Intermediate Hamiltonians for the field of a Gaussian charge

In the continuum in three dimensions, H = −½∇² + V(r) in atomic units, with V(r) = −erf(0.5r)/r. Bound the lowest level E with ℓ = 2, by splitting off a solvable Coulomb Hamiltonian H₀ and projecting the rest on N functions. Errors, in brackets, are relative to the binding energy.

Bounds are rounded outwards (lower ones down, upper ones up), and the Sturmians' κ and Z in the safe direction. Errors come from the printed numbers.

Write H = H₀ + W with W > 0. By Cauchy–Schwarz, W ≥ Σ|i⟩(B⁻¹)ᵢⱼ⟨j| for any N functions, where Bᵢⱼ = ⟨i|1/W|j⟩. Bazley takes H₀'s lowest eigenstates, so the levels are bounded below by those of an N×N matrix, but capped at the first level of H₀ that is left out. Ritz's upper bound uses ⟨i|W|j⟩ in place of B⁻¹. Integrals and eigenvalues are enclosed in interval arithmetic, and errors are measured from the middle of a validated node count's interval. The tables give that matrix's lowest eigenvalue, the cap, and the resulting bounds.

For ℓ = 2, −0.055329754 < E < −0.055329753, and the next level is between −0.031123 and −0.031122. The base potential −1.05/r leaves W = 1.05/r − erf(0.5r)/r. H₀'s levels begin −49/800, −441/12800 and −0.02205, and its first two reduced radial functions are r³e^(−7r/20) and (1 − 7r/80)r³e^(−21r/80). In the first, ⟨1/W⟩ ≈ 199.454, whose inverse 0.00501369 replaces ⟨W⟩ ≈ 0.00615608. For N = 2, with normalized functions, B ≈ [[199.4537, −64.84284], [−64.84284, 399.7097]] and B⁻¹ ≈ [[0.00529284, 0.000858630], [0.000858630, 0.00264111]].
N | matrix's lowest | cap | lower | Ritz | lower, next level
1 | −0.056236 | −441/12800 | −0.05624 (1.6%) | −0.05509 (0.43%) | −0.0345 (11%)
2 | −0.055988 | −0.02205 | −0.05599 (1.2%) | −0.05521 (0.22%) | −0.03179 (2.1%)
3 | −0.055910 | −49/3200 | −0.05591 (1.0%) | −0.055234 (0.17%) | −0.03162 (1.6%)
4 | −0.055873 | −9/800 | −0.05588 (0.99%) | −0.055244 (0.15%) | −0.03157 (1.4%)
6 | −0.0558403 | −49/7200 | −0.05585 (0.94%) | −0.055252 (0.14%) | −0.03152 (1.3%)

The deeper base −2.9/r, tuned for N = 6, has the levels −841/1800, −841/3200 and −0.1682. In its lowest state, ⟨1/W⟩ ≈ 1.878332, whose inverse 0.532387 replaces ⟨W⟩ ≈ 0.640240. For N = 2, with normalized functions, B ≈ [[1.87833, −0.629342], [−0.629342, 3.80193]] and B⁻¹ ≈ [[0.563649, 0.0933021], [0.0933021, 0.278469]].
N | matrix's lowest | cap | lower | Ritz | lower, next level
1 | 0.0652 | −841/3200 | −0.263 (375%) | 0.174 (414%) | −0.263 (745%)
2 | −0.04563 | −0.1682 | −0.169 (205%) | −0.0404 (27%) | −0.169 (443%)
3 | −0.054972 | −841/7200 | −0.1169 (111%) | −0.05462 (1.3%) | −0.1169 (276%)
4 | −0.05533706 | −841/9800 | −0.0859 (55%) | −0.055314 (0.028%) | −0.0859 (176%)
6 | −0.05533818 | −841/16200 | −0.0553382 (0.015%) | −0.055316 (0.025%) | −0.0520 (67%)
The cap sets the lower bound on E at N = 1, 2, 3 and 4.

Bound Coulomb states are not complete, but the Sturmians Sₙ, which are r³ e^(−κr) times Laguerre polynomials orthonormal in the weight 1/r, are. With a base −Z/r, they make H₀ + ½κ² diagonal, with entries κ(n + 3) − Z for n = 0, 1, …. Projecting W on Sₙ/r then proves E ≥ −½κ² if that diagonal plus B⁻¹ is positive, and no omitted entry is negative. Any Z ≥ 1 keeps W positive, and Z is taken about as large as the omitted entries allow. The Ritz column uses its own κ, at which −½κ² is its result. For N = 1, κ = 0.332753 and Z = 1.33 give the entries −0.331741 and 0.001012, and B⁻¹ ≈ 0.331743 lifts the first to 2.0×10⁻⁶. For N = 2, κ = 0.332695 and Z = 1.66 give the entries −0.661915, −0.32922 and 0.003475. Then B ≈ [[1.510729393, −0.007646877010], [−0.007646877010, 1.501699357]], and the sum [[0.000033977, 0.0033707], [0.0033707, 0.33671]] has determinant 7.9×10⁻⁸.
N | κ | Z | lower | Sturmian Ritz | time
1 | 0.332753 | 1.33 | −0.055363 (0.060%) | −0.055308 (0.039%) | 70 ms
2 | 0.332695 | 1.66 | −0.055343 (0.024%) | −0.055313 (0.030%) | 0.2 s
3 | 0.332674 | 1.99 | −0.0553360 (0.011%) | −0.055317 (0.023%) | 0.3 s
4 | 0.3326646 | 2.3 | −0.0553329 (0.0057%) | −0.0553213 (0.015%) | 0.5 s
6 | 0.3326577 | 2.9 | −0.05533058 (0.0015%) | −0.0553260 (0.0068%) | 0.7 s
From below, three Sturmians beat the best result with six bound states.